Casimir inequalities for the spin-(½, 1) Heisenberg comb

Each cell n ∈ ℤ has spins aₙ and bₙ of lengths ½ and 1 (ħ = 1), and

H = Σₙ [2 aₙ·aₙ₊₁ + aₙ·bₙ].

Bound the ground-state energy per cell, e, in exact rationals by adding angular momenta.

Bounds and percentage ranges are rounded outwards (lower ends down, upper ends up), but a fraction's decimal after ≈ is rounded to the nearest. The gap and percentages come from the printed bounds.

Averaged over n, let x = ⟨aₙ·aₙ₊₁⟩ and y = ⟨aₙ·bₙ⟩, so that e = 2x + y. A block here is two groups of spins, with one coupling inside each and one between them. The pairs in a group of total length A add up to [A(A + 1) − Σs(s + 1)]/2, and groups of lengths A ≥ B have a scalar product in [−B(A + 1), AB]. A block's lowest level is a linear inequality on the means, and a linear program combines these.

Single bonds give x ≥ −3/4 and y ≥ −1, so e ≥ −3/2 − 1 = −5/2 = −2.5.

Blocks of three spins:
- a₂·(a₁ + a₃) ≥ −½×(1 + 1), so x ≥ −1/2 (the last optimum had −3/4).
- a₁·(b₁ + a₂) ≥ −½×(3/2 + 1), so x + y ≥ −5/4 (was −7/4).
Then e = x + (x + y) ≥ −1/2 − 5/4 = −7/4 = −1.75. An optimal point is x = −1/2, y = −3/4.

Blocks of four spins:
- a₂·(a₁ + b₂ + a₃) ≥ −½×(2 + 1), so 2x + y ≥ −3/2 (was −7/4).
Then e = (2x + y) ≥ −3/2 = −1.5. An optimal point is x = −1/4, y = −1. Such blocks of five or six gain nothing in x and y alone.

All two-group blocks of up to six among seven consecutive spins (ordered a₁, b₁, a₂, …), with 10 unknowns, stay at −3/2.

From above, take products of blocks in which two groups at full length are coupled to their least total spin. The projection theorem gives the moments, and a bond between blocks has their product. Periods of 1, 2, 3 and 4 cells were searched.
- Single spins, repeated every two cells: point a₁, b₂ up and b₁, a₂ down. Then x = −1/4 and y = −1/2, so e ≤ −1.
- Pairs, repeated every two cells: couple b₁ with a₁ to total spin ½, pointing up, so that ⟨a₁·b₁⟩ = −1, ⟨bᶻ₁⟩ = 2/3 and ⟨aᶻ₁⟩ = −1/6; likewise b₂ with a₂, pointing down. Then x = −1/36 and y = −1, so e ≤ −19/18 ≈ −1.0556.
- Up to five spins, repeated every two cells: couple a₁ + b₂ (spin 3/2) with b₁ + a₂ (spin 3/2) to a singlet, so that, for example, ⟨a₁·a₂⟩ = −5/12, ⟨b₁·b₂⟩ = −5/3 and ⟨a₁·b₁⟩ = −5/6. Then x = (−5/12 + 0)/2 = −5/24 and y = −5/6, so e ≤ −5/4 = −1.25.

Numerically, locally translation-invariant density matrices on 9 spins certify e ≥ −1.433 (2 s for the best cluster tried), and a matrix-product state of bond dimension 32 certifies e ≤ −1.415 (1 s). The gap between the rational bounds −3/2 and −5/4 is 0.250, about 18% of |e| ≈ 1.415. By the numerical bounds, the rational lower bound's own error is 26 to 34% of that gap.

The matrix-product state has x = −0.330 and y = −0.756 (uncertified).

With coupling J on the y bonds, e = 2x + Jy. The inequalities above give:

J | optimal x, y | e ≥
0 to 1 | −1/2, −1/2 | −1 − (1/2)J
1 to 8 | −1/4, −1 | −1/2 − J